Building Bazley's bound for ¹A₁, ³B₂ and ¹B₂ in He₄⁶⁺ (cis chain, R = 1.25 bohr)

Two electrons move in the continuum around fixed nuclei: He(1), He(2), He(3) and He(4) form a chain with bonds R, bond angles of 120° and a dihedral angle of 0°, where R = 1.25. In atomic units Ĥ = h₁ + h₂ + 1/r₁₂, with h = −∇²/2 − 2/r_He(1) − 2/r_He(2) − 2/r_He(3) − 2/r_He(4). Energies omit the nuclear repulsion, 3·4/1.25 + 2·4/2.165 + 4/2.5 ≈ 14.895. The point group is C2v, with He(1) at (0, −1.25, 0.54), He(2) at (0, −0.63, −0.54), He(3) at (0, 0.63, −0.54) and He(4) at (0, 1.25, 0.54). In each of the sectors ¹A₁ (totally symmetric), ³B₂ (transforming like y) and ¹B₂, the levels are E₀ ≤ E₁ ≤ …, with each multiplet counted once. Which configurations carry the lower bound on E₀?

Bounds are rounded outwards (lower ones down, upper ones up). Gaps and percentages come from the printed numbers.

The states of h below −1.89 are counted by the eigenvalues above 1 of its Birman–Schwinger kernel. Expanding that in 1540 Sturmians, with a bound on the rest, shows that eigenvalue number 21 is at most 0.967, so there are only 20: 8×a₁ + 6×b₂ + 4×b₁ + 2×a₂. Gaussian orbitals |i⟩ approximate those, and 4×a₁ + a₂ + b₁ + 2×b₂ more, marked °, allow for correlation. Bounds on their residuals prove h ≥ Σ eᵢ|i⟩⟨i| − 1.89(1 − P), where P projects on all 28. These are the main ones used below, with their radius about the centre of charge, their mean inverse distance from each kind of centre (which shows where they sit) and their e:

orbital | √⟨r²⟩ | ⟨1/r_He(1)⟩ | ⟨1/r_He(2)⟩ | e
1a₁ | 1.00 | 0.74 | 1.42 | −6.603
1b₂ | 1.26 | 0.99 | 1.13 | −5.738
2a₁ | 1.41 | 1.13 | 0.84 | −4.991
2b₂ | 1.44 | 1.00 | 1.10 | −4.364
3a₁ | 1.5 | 0.73 | 0.75 | −3.640
4a₁ | 1.9 | 0.51 | 0.67 | −3.047
3b₂ | 2.3 | 0.53 | 0.60 | −2.728
9a₁° | 2.0 | 0.54 | 0.88 | −1.689
7b₂° | 2.2 | 0.64 | 0.78 | −1.406

Without repulsion a configuration has its bare energy, the sum of its e. A state with an electron outside P is only known to lie above −6.603 − 1.89 = −8.493, a ceiling on every bound from these orbitals. Bazley's projection restores part of the repulsion: by Cauchy–Schwarz, 1/r₁₂ is at least the operator that is (Q r₁₂ Q)⁻¹ on a set Q of configurations and 0 elsewhere, so that replacement lowers every level. A bound is set either by an eigenvalue of the matrix inside Q or by something left outside. Q starts from the lowest configuration. Each later step adds the lowest one outside if that holds the bound down, and otherwise the one that gains most at that step. The first few give a certificate: with their bare energies D on a diagonal and a rounded matrix M ≥ Q r₁₂ Q, completing squares in D + M⁻¹ − x leaves as many negative ones as there are eigenvalues below x. That is done with the exact M⁻¹ and shown rounded, without terms under 0.0005, and rounding M and x can leave it a little below the table's row for the same configurations. The conclusions use each table's last row, and not these short certificates.

¹A₁ has 12·13/2 (a₁⊗a₁) + 8·9/2 (b₂⊗b₂) + 5·6/2 (b₁⊗b₁) + 3·4/2 (a₂⊗a₂) = 135 configurations. From above, 256 correlated Gaussians give −12.2362, which leaves 0.9698 to recover from bare (1a₁)².

added to Q | its bare energy | bound set by | E₀ ≥ | recovered
(1a₁)² | −6.603 − 6.603 = −13.206 | Q's matrix | −12.392 | 83.9%
(1b₂)² | −5.738 − 5.738 = −11.476 | Q's matrix | −12.365 | 86.7%
1a₁ 2a₁ | −6.603 − 4.991 = −11.594 | Q's matrix | −12.352 | 88.1%
1a₁ 4a₁ | −6.603 − 3.047 = −9.650 | Q's matrix | −12.343 | 89.0%
(2a₁)² | −4.991 − 4.991 = −9.982 | Q's matrix | −12.335 | 89.8%
1a₁ 3a₁ | −6.603 − 3.640 = −10.243 | Q's matrix | −12.329 | 90.4%
1a₁ 9a₁° | −6.603 − 1.689 = −8.292 | Q's matrix | −12.323 | 91.0%
all 135 |  | Q's matrix | −12.281 | 95.4%

For the first three, with x = −12.353:

rows of M | rows of M⁻¹, to four decimals | diagonal of D + M⁻¹ − x
1.228  −0.329  0.257 | 0.8816  0.1582  −0.1187 | 0.0286
−0.329  1.603  −0.307 | 0.1582  0.6777  0.1116 | 1.5547
0.257  −0.307  1.500 | −0.1187  0.1116  0.7098 | 1.4688

The quadratic form is about 1.555(v₂ + 0.102v₁ + 0.072v₃)² + 1.461(v₃ − 0.089v₁)² + 0.0009v₁². Outside Q nothing is below 1a₁ 3a₁ at −10.243, so E₀ ≥ −12.353, against the table's −12.352.

³B₂ has 12·8 (a₁⊗b₂) + 5·3 (b₁⊗a₂) = 111 configurations. From above, 256 correlated Gaussians give −11.7223, which leaves 0.6187 to recover from bare 1a₁ 1b₂.

added to Q | its bare energy | bound set by | E₀ ≥ | recovered
1a₁ 1b₂ | −6.603 − 5.738 = −12.341 | Q's matrix | −11.785 | 89.9%
1b₂ 3a₁ | −5.738 − 3.640 = −9.378 | Q's matrix | −11.771 | 92.1%
1b₂ 2a₁ | −5.738 − 4.991 = −10.729 | Q's matrix | −11.763 | 93.4%
2a₁ 2b₂ | −4.991 − 4.364 = −9.355 | Q's matrix | −11.759 | 94.1%
1a₁ 3b₂ | −6.603 − 2.728 = −9.331 | Q's matrix | −11.756 | 94.6%
1a₁ 2b₂ | −6.603 − 4.364 = −10.967 | Q's matrix | −11.753 | 95.0%
1a₁ 7b₂° | −6.603 − 1.406 = −8.009 | Q's matrix | −11.750 | 95.5%
all 111 |  | Q's matrix | −11.737 | 97.6%

For the first three, with x = −11.764:

rows of M | rows of M⁻¹, to four decimals | diagonal of D + M⁻¹ − x
1.797  −0.313  −0.290 | 0.5845  0.0874  0.0791 | 0.0075
−0.313  1.923  0.189 | 0.0874  0.5381  −0.0395 | 2.9241
−0.290  0.189  1.933 | 0.0791  −0.0395  0.5331 | 1.5681

The quadratic form is about 2.924(v₂ + 0.030v₁ − 0.014v₃)² + 1.568(v₃ + 0.051v₁)² + 0.0007v₁². Outside Q nothing is below 1a₁ 2b₂ at −10.967, so E₀ ≥ −11.764, against the table's −11.763.

¹B₂ has 12·8 (a₁⊗b₂) + 5·3 (b₁⊗a₂) = 111 configurations. From above, 256 correlated Gaussians give −11.2911, which leaves 1.0499 to recover from bare 1a₁ 1b₂.

added to Q | its bare energy | bound set by | E₀ ≥ | recovered
1a₁ 1b₂ | −6.603 − 5.738 = −12.341 | Q's matrix | −11.462 | 83.7%
1a₁ 2b₂ | −6.603 − 4.364 = −10.967 | Q's matrix | −11.442 | 85.6%
2a₁ 2b₂ | −4.991 − 4.364 = −9.355 | Q's matrix | −11.428 | 87.0%
1a₁ 3b₂ | −6.603 − 2.728 = −9.331 | Q's matrix | −11.415 | 88.2%
1b₂ 4a₁ | −5.738 − 3.047 = −8.785 | Q's matrix | −11.405 | 89.2%
1a₁ 7b₂° | −6.603 − 1.406 = −8.009 | Q's matrix | −11.398 | 89.8%
1b₂ 9a₁° | −5.738 − 1.689 = −7.427 | Q's matrix | −11.392 | 90.4%
all 111 |  | Q's matrix | −11.358 | 93.6%

For the first three, with x = −11.429:

rows of M | rows of M⁻¹, to four decimals | diagonal of D + M⁻¹ − x
1.138  −0.309  −0.169 | 0.9512  0.1962  0.1293 | 0.0392
−0.309  1.561  −0.096 | 0.1962  0.6838  0.0711 | 1.1458
−0.169  −0.096  1.389 | 0.1293  0.0711  0.7406 | 2.8146

The quadratic form is about 2.815(v₃ + 0.046v₁ + 0.025v₂)² + 1.144(v₂ + 0.169v₁)² + 0.0007v₁². Outside Q nothing is below 1b₂ 2a₁ at −10.729, so E₀ ≥ −11.429, against the table's −11.428.

Taking out of the full Q every configuration with an orbital of one symmetry lowers the bounds by:

orbitals | ¹A₁ | ³B₂ | ¹B₂
a₁ | 0.925 (to bare (1a₁)²) | 0.604 (to bare 1a₁ 1b₂) | 0.983 (to bare 1a₁ 1b₂)
b₂ | 0.041 | 0.604 (to bare 1a₁ 1b₂) | 0.983 (to bare 1a₁ 1b₂)
b₁ | 0.006 | 0.001 | 0.007
a₂ | 0.001 | 0.001 | 0.007

The full bounds took 20 s. In the vector that attains each (uncertified), the slack comes from the projected repulsion and from replacing h by e. Those two parts reach from the unrounded bound up to that vector's own true energy, and so need not add up to the gap to the Gaussians' upper bound. That gap is also given relative to the ionization energy (the ion's ground energy, from a separate trial function, less this level's upper bound: −6.600 + 12.236 = 5.636 for ¹A₁, −6.600 + 11.722 = 5.122 for ³B₂, −6.600 + 11.291 = 4.691 for ¹B₂).

sector | leading weights | true − projected repulsion | ⟨h₁ + h₂⟩ − bare | gap
¹A₁ | (1a₁)² 0.962, (1b₂)² 0.018, 1a₁ 2a₁ 0.013 | 0.8989 − 0.8521 = 0.0468 | 0.0067 | 0.0448 (0.79%)
³B₂ | 1a₁ 1b₂ 0.991, 1b₂ 2a₁ 0.0037, 1a₁ 2b₂ 0.0021 | 0.5941 − 0.5877 = 0.0064 | 0.0088 | 0.0147 (0.29%)
¹B₂ | 1a₁ 1b₂ 0.953, 1a₁ 2b₂ 0.035, 1b₂ 2a₁ 0.0044 | 0.9761 − 0.9033 = 0.0728 | 0.0097 | 0.0669 (1.4%)